First hole band in a continuum model of WSe₂/MoS₂ at 0°

Take a moiré period of 8.3 nm and a mass of 0.43 mₑ, rounded so that a wave p = (h, j), in reciprocal vectors 60° apart, costs 68|p|² = 68(h² + hj + j²) meV. Summing over g = (1, 0), (−1, 1), (0, −1), and with illustrative couplings, one valley's holes see −16 Σ cos(g·r + 15°). K is (1/3, 1/3). With bands E₁(k) ≤ E₂(k) ≤ …, bound the first one's width W and the gap Δ = min E₂ − max E₁.

Bounds not marked as approximate are rounded outwards (lower ones down, upper ones up), scaled squared distances up and margins down. Percentages and bounds on W and Δ come from the printed numbers.

The potential is at least −46.4, so H ≥ 68|p|² − 46.4. Using that on the waves beyond a cutoff, in the Schur complement, gives a lower matrix to set against Ritz's. At Γ and ±K, combine each wave with its turns by 120°, which takes (1, 0) to (−1, 1), and by 240°, weighted by 1, ωᵐ and ω²ᵐ, with ω = exp(2πi/3). H conserves this rotation index m, and the waves with |p|² ≤ 1/3 give these small matrices:

k | m | diagonal entry | lowest level ≤ | with more waves
Γ | 0 | 0 | 0 | [−6.40, −6.39]
Γ | 1 | – | – | [58.41, 58.42]
Γ | 2 | – | – | [58.41, 58.42]
K | 0 | 68/3 − 16 cos 15° ≈ 7.212 | 7.22 | [3.28, 3.29]
K | 1 | 68/3 − 16 cos 135° ≈ 33.9804 | 33.99 | [30.70, 30.71]
K | 2 | 68/3 − 16 cos 255° ≈ 26.81 | 26.81 | [25.40, 25.41]

Time reversal gives −K the levels of K, with m = 1 and 2 exchanged. In the whole zone |k| ≤ 1/√3, and one lower matrix serves for all levels below 57 if the omitted waves lie higher:

waves | omitted waves at least | upper − lower for E₁ and E₂ at the corners
13 | 68(√4 − 1/√3)² − 46.4 ≈ 91 | up to about 2.5
19 | 68(√7 − 1/√3)² − 46.4 ≈ 245 | up to about 0.019
37 | 68(√12 − 1/√3)² − 46.4 ≈ 520 | up to about 1.7×10⁻⁵

The symmetry k → −k, the rotations and a mirror with complex conjugation leave 1/12 of the zone, a triangle with corners Γ = (0, 0), M = (1/2, 0) and K = (1/3, 1/3). Cut it into cells, and let μ ≤ E₁ be the lower matrix's least eigenvalue. For any point c, μ − 68|k − c|² is concave in k, so its least value at the corners bounds the whole cell. With rounded entries, four triangles give E₁ ≥ −6.51:

corners | μ there | c | 68 × squared distance to c | least difference
Γ, (1/4, 0), (1/12, 1/12) | −6.40, −3.21, −5.29 | (0.03, 0) | 0.07, 3.30, 0.97 | −6.51
(1/12, 1/12), (1/4, 0), (1/6, 1/6) | −5.29, −3.21, −2.23 | (1/12, 1/12) | 0, 1.42, 1.42 | −5.29
(1/6, 1/6), M, K | −2.23, 1.86, 3.28 | (0.21, 0.14) | 0.10, 4.30, 5.20 | −2.44
(1/4, 0), M, (1/6, 1/6) | −3.21, 1.86, −2.23 | (0.24, 0.03) | 0.05, 4.13, 0.96 | −3.26

From above, freeze each cell's lowest state at its centre. Its energy is convex in k, so the corners prove E₁ ≤ 6.32, as the worst cell keeps the better bound that the same test gave on a larger cell, from which it was cut:

corners | frozen state's energy there | bound kept from a larger cell
Γ, (1/4, 0), (1/6, 1/6) | −5.85, −2.98, −1.80 | –
(1/6, 1/6), (1/3, 1/12), K | −0.87, 0.62, 7.15 | 6.32 on (1/6, 1/6), M, K
(1/4, 0), M, (1/6, 1/6) | −2.72, 5.26, −1.65 | –
(1/3, 1/12), M, K | 1.49, 2.78, 5.74 | –

E₂ is bounded from below like E₁, after adding to the lower matrix a large multiple of the projector on the centre's lowest state, which has rank one. Conversely, E₁ ≤ −6.39263 at Γ, E₁ ≥ 3.28609 at K and E₂ ≤ 22.29969 at M, so Δ ≤ 19.01360 and W ≥ 9.67872. The slack is the distance to that, as a share of it. Now bisect the worst cell repeatedly, each half keeping its parent's bound if that is better. Here the corner values and distances aren't rounded.

triangles, at most | min E₁ ≥ | max E₁ ≤ | min E₂ ≥ | W ≤ | slack | time
4 | −6.46 | 6.32 | 20.04 | 12.78 | 32% | 90 ms
16 | −6.40 | 3.44 | 22.27 | 9.84 | 1.7% | 0.4 s
64 | −6.39265 | 3.28611 | 22.29967 | 9.67876 | 0.00041% | 1.2 s

So 9.67872 ≤ W ≤ 9.67876 and 19.01356 ≤ Δ ≤ 19.01360 meV. The band is isolated, with Δ/W ≥ 1.9, and has m = 0, 0 and 0 at Γ, K and −K.

As the amplitude varies from its 16 meV, these are the lowest state's m and the least margin by which it lies below the next:

amplitude | Γ | K | −K
2 | 0, by 66 | 0, by 2.4 | 0, by 2.4
6 | 0, by 63 | 0, by 7.7 | 0, by 7.7
20 | 0, by 64 | 0, by 28 | 0, by 28
60 | 0, by 91 | 0, by 83 | 0, by 83